Certified correlations of a spin-(1, ½) Heisenberg strip with two sites, one triangle and five squares per cell

Each cell n ∈ ℤ has spins aₙ and bₙ of lengths 1 and ½ (ħ = 1), and

H = Σₙ [aₙ·aₙ₊₁ + aₙ·bₙ₊₁ + bₙ·aₙ₊₂ + aₙ·aₙ₊₂ + bₙ·bₙ₊₁].

Bound the mean of O = aₙ·bₙ, averaged over n, in every ground state, and then other correlations.

Bounds, including those on probabilities, are rounded outwards (lower ones down, upper ones up). Widths and probabilities come from the printed bounds.

The spectrum of O runs from −1 to 0.5. A matrix-product state of bond dimension χ = 48 has energy at most U = −2.709 per cell. A ground state of H is a trial state for H + tΣₙO, so if that operator's energy is at least L(t), then t⟨O⟩ ≥ L(t) − U.

For t = 2, that operator is the sum of the translates of

K = 0.7 a₁·a₂ + 0.3 a₂·a₃ + a₁·b₂ + b₁·a₃ + a₁·a₃ + b₁·b₂ + 1.65 a₁·b₁ + 0.35 a₂·b₂.

The lowest sectors of K begin at −3.550 for total spin 0, −3.517 for 1 and −2.955 for 2. So ⟨O⟩ ≥ (−3.550 + 2.709)/2 ≥ −0.421.

Averaged over translations, any state's density matrix on the consecutive sites b₁, a₂, b₂, a₃, b₃, a₄, b₄, a₅, b₅ (written b₁…b₅) has equal marginals on its first and last seven spins. Minimizing the energy over all such matrices, at round values of t picked with hindsight from the optimization below, gives:

t | L(t) | ⟨O⟩
−10 | −7.479 | ≤ 0.477
−5 | −5.043 | ≤ 0.467
−2 | −3.668 | ≤ 0.480
0.5 | −2.815 | ≥ −0.212
1 | −2.758 | ≥ −0.049
2 | −3.066 | ≥ −0.179

With t optimized for each side, and shown rounded, the interval closes as follows. Each row rests on separate certificates, which are not printed. At infinite t, H drops out, which leaves a bound on O alone, such as an end of its spectrum. Widths are fractions of the operator's spectral range.

best cluster tried of each length, by L(0) | L(0) | best t (lower, upper) | ⟨O⟩ | width | time
a₁…a₃ | −3.541 | 1.809, −∞ | −0.362 to 0.5 | 57% | 0.09 s
a₁…b₃ | −3.510 | 1.895, −∞ | −0.312 to 0.5 | 54% | 0.1 s
a₁…a₄ | −3.126 | 1.439, −11.4 | −0.141 to 0.494 | 42% | 0.2 s
a₁…b₄ | −3.011 | 1.31, −5.8 | −0.113 to 0.486 | 40% | 0.7 s
b₁…b₅ | −2.932 | 1.148, −3.8 | −0.043 to 0.466 | 34% | 4 s

Without any U, b₁…b₅ allows −1 to 0.5; with U = −2.12499 (χ = 1), −0.448 to 0.5; with U = −2.32 (χ = 2), −0.327 to 0.5; with U = −2.571 (χ = 4), −0.154 to 0.491; with U = −2.65 (χ = 8), −0.093 to 0.479.

The same method bounds other means. The last two columns, from the density matrix that gives L(0) and from the trial state, are uncertified.

operator | spectral range | proved on b₁…b₅ | width | at L(0) | trial state
aₙ·aₙ₊₁ | 3 | −0.883 to −0.023 | 29% | −0.439 | −0.543
aₙ·bₙ₊₁ | 1.5 | −0.922 to −0.187 | 49% | −0.658 | −0.637
aₙ·aₙ₊₂ | 3 | −1.845 to −0.273 | 52% | −1.029 | −0.730
bₙ·bₙ₊₁ | 1 | −0.374 to 0.008 | 38% | −0.147 | −0.162
aₙ·bₙ | 1.5 | −0.043 to 0.466 | 34% | 0.276 | 0.256
bₙ·bₙ₊₂ | 1 | −0.402 to 0.121 | 52% | −0.182 | −0.124
aₙ·bₙ₊₂ | 1.5 | −0.502 to 0.438 | 63% | 0.052 | 0.159
aₙ·aₙ₊₃ | 3 | 0.045 to 1 | 32% | 0.867 | 0.787
bₙ·bₙ₊₃ | 1 | −0.189 to 0.25 | 44% | 0.202 | 0.195

These averages over n have consequences. The spins aₙ and bₙ₊₁ add up to ½ with mean probability 45.8 to 94.8%. The signs of ⟨bₙ·bₙ₊₁⟩, ⟨aₙ·bₙ⟩, ⟨bₙ·bₙ₊₂⟩, ⟨aₙ·bₙ₊₂⟩ and ⟨bₙ·bₙ₊₃⟩ stay open.